Local energies for Rydberg atoms with blockade on a graph of seven sites and 15 bonds

The bonds ⟨ij⟩ are 1–2, 1–3, 1–4, 1–5, 2–3, 2–4, 2–5, 2–6, 3–4, 3–5, 3–6, 4–5, 4–6, 5–6, 6–7. Each atom is 0 or 1 (excited, at energy δ), and bonded atoms are never both excited. Each allowed flip has amplitude −g. Enclose the lowest eigenvalue E₀ for
  (a) g = 1; δ = −2 on site 6 and −1 elsewhere
  (b) g = 1; δ = 0
  (c) g = 3; δ = −1

Bounds are rounded outwards (lower ones down, upper ones up). Percentages come from the rounded numbers as printed.

(a) No off-diagonal element is positive, so by Perron–Frobenius some ground state is nonnegative and has every symmetry. Up to the site permutations (2 3 4 5) and (2 3), the amplitudes (with their weights) are ψ₁ on 0000000 (1), ψ₂ on 1000000 (1), ψ₃ on 0100000 (4), ψ₄ on 0000010 (1), ψ₅ on 0000001 (1), ψ₆ on 1000010 (1), ψ₇ on 1000001 (1), ψ₈ on 0100001 (4). The weight w counts the configurations that share an amplitude. H is symmetric for the squared norm Σ wψ², and ⟨H⟩ = Σ wψ(Hψ)/Σ wψ². On the amplitudes, H acts as
  (Hψ)₁ = −ψ₂ − 4ψ₃ − ψ₄ − ψ₅
  (Hψ)₂ = −ψ₁ − ψ₂ − ψ₆ − ψ₇
  (Hψ)₃ = −ψ₁ − ψ₃ − ψ₈
  (Hψ)₄ = −ψ₁ − 2ψ₄ − ψ₆
  (Hψ)₅ = −ψ₁ − ψ₅ − ψ₇ − 4ψ₈
  (Hψ)₆ = −ψ₂ − ψ₄ − 3ψ₆
  (Hψ)₇ = −ψ₂ − ψ₅ − 2ψ₇
  (Hψ)₈ = −ψ₃ − ψ₅ − 2ψ₈
The row sums are −7, −4, −3, −4, −7, −5, −4, −4, so E₀ ≥ −7 (Gershgorin).

For any positive ψ, the lowest level is a weighted average of the entry-by-entry ratios Hψ/ψ, as the overlap of ψ with that nonnegative ground state shows. So the least ratio is a lower bound (Barta), while ⟨H⟩ is an upper bound. ψ = (4, 3, 2, 3, 5, 4, 3, 3) gives Hψ = (−19, −14, −9, −14, −24, −18, −14, −13), with ratios of about −4.75, −4.67, −4.5, −4.67, −4.8, −4.5, −4.67, −4.33. The least gives E₀ ≥ −24/5 = −4.8, and ⟨H⟩ = (−76 − 42 − 72 − 42 − 120 − 72 − 42 − 156)/(16 + 9 + 16 + 9 + 25 + 16 + 9 + 36) = −311/68 ≤ −4.5735.

ψ = (11, 8, 5, 8, 13, 10, 8, 7) gives Hψ = (−49, −37, −23, −37, −60, −46, −37, −32), with ratios of about −4.45, −4.625, −4.6, −4.625, −4.62, −4.6, −4.625, −4.57. The least gives E₀ ≥ −37/8 = −4.625, and ⟨H⟩ = (−539 − 296 − 460 − 296 − 780 − 460 − 296 − 896)/(121 + 64 + 100 + 64 + 169 + 100 + 64 + 196) = −4023/878 ≤ −4.5820.

Hence −4.625 ≤ E₀ ≤ −4.5820, a gap of 2.7% of the trial energy's depth below the best unsymmetrized configuration (at −3). Numerically (uncertified) E₀ ≈ −4.5827, so the lower bound has 98% of the slack.

(b) Now
  (Hψ)₁ = −ψ₂ − 4ψ₃ − ψ₄ − ψ₅
  (Hψ)₂ = −ψ₁ − ψ₆ − ψ₇
  (Hψ)₃ = −ψ₁ − ψ₈
  (Hψ)₄ = −ψ₁ − ψ₆
  (Hψ)₅ = −ψ₁ − ψ₇ − 4ψ₈
  (Hψ)₆ = −ψ₂ − ψ₄
  (Hψ)₇ = −ψ₂ − ψ₅
  (Hψ)₈ = −ψ₃ − ψ₅
The row sums are −7, −3, −2, −2, −6, −2, −2, −2, so E₀ ≥ −7.

ψ = (5, 3, 2, 2, 5, 2, 3, 2) gives Hψ = (−18, −10, −7, −7, −16, −5, −8, −7), with ratios of about −3.6, −3.33, −3.5, −3.5, −3.2, −2.5, −2.67, −3.5. The least gives E₀ ≥ −18/5 = −3.6, and ⟨H⟩ = (−90 − 30 − 56 − 14 − 80 − 10 − 24 − 56)/(25 + 9 + 16 + 4 + 25 + 4 + 9 + 16) = −10/3 ≤ −3.3333.

ψ = (19, 10, 8, 7, 16, 5, 8, 7) gives Hψ = (−65, −32, −26, −24, −55, −17, −26, −24), with ratios of about −3.42, −3.2, −3.25, −3.43, −3.44, −3.4, −3.25, −3.43. The least gives E₀ ≥ −55/16 = −3.4375, and ⟨H⟩ = (−1235 − 320 − 832 − 168 − 880 − 85 − 208 − 672)/(361 + 100 + 256 + 49 + 256 + 25 + 64 + 196) = −4400/1307 ≤ −3.3664.

Hence −3.4375 ≤ E₀ ≤ −3.3664, a gap of 2.1% of the trial energy's depth below the best unsymmetrized configuration (at 0). Numerically E₀ ≈ −3.3689, so the lower bound has 96% of the slack.

(c) Now
  (Hψ)₁ = −3ψ₂ − 12ψ₃ − 3ψ₄ − 3ψ₅
  (Hψ)₂ = −3ψ₁ − ψ₂ − 3ψ₆ − 3ψ₇
  (Hψ)₃ = −3ψ₁ − ψ₃ − 3ψ₈
  (Hψ)₄ = −3ψ₁ − ψ₄ − 3ψ₆
  (Hψ)₅ = −3ψ₁ − ψ₅ − 3ψ₇ − 12ψ₈
  (Hψ)₆ = −3ψ₂ − 3ψ₄ − 2ψ₆
  (Hψ)₇ = −3ψ₂ − 3ψ₅ − 2ψ₇
  (Hψ)₈ = −3ψ₃ − 3ψ₅ − 2ψ₈
The row sums are −21, −10, −7, −7, −19, −8, −8, −8, so E₀ ≥ −21.

ψ = (6, 3, 3, 3, 6, 2, 3, 3) gives Hψ = (−72, −36, −30, −27, −69, −22, −33, −33), with ratios −12, −12, −10, −9, −11.5, −11, −11, −11. The least gives E₀ ≥ −12, and ⟨H⟩ = (−432 − 108 − 360 − 81 − 414 − 44 − 99 − 396)/(36 + 9 + 36 + 9 + 36 + 4 + 9 + 36) = −1934/175 ≤ −11.0514.

ψ = (18, 10, 8, 7, 19, 6, 10, 9) gives Hψ = (−204, −112, −89, −79, −211, −63, −107, −99), with ratios of about −11.33, −11.2, −11.125, −11.29, −11.11, −10.5, −10.7, −11. The least gives E₀ ≥ −34/3 ≥ −11.3334, and ⟨H⟩ = (−3672 − 1120 − 2848 − 553 − 4009 − 378 − 1070 − 3564)/(324 + 100 + 256 + 49 + 361 + 36 + 100 + 324) = −8607/775 ≤ −11.1058.

Hence −11.3334 ≤ E₀ ≤ −11.1058, a gap of 2.5% of the trial energy's depth below the best unsymmetrized configuration (at −2). Numerically E₀ ≈ −11.1097, so the lower bound has 98% of the slack.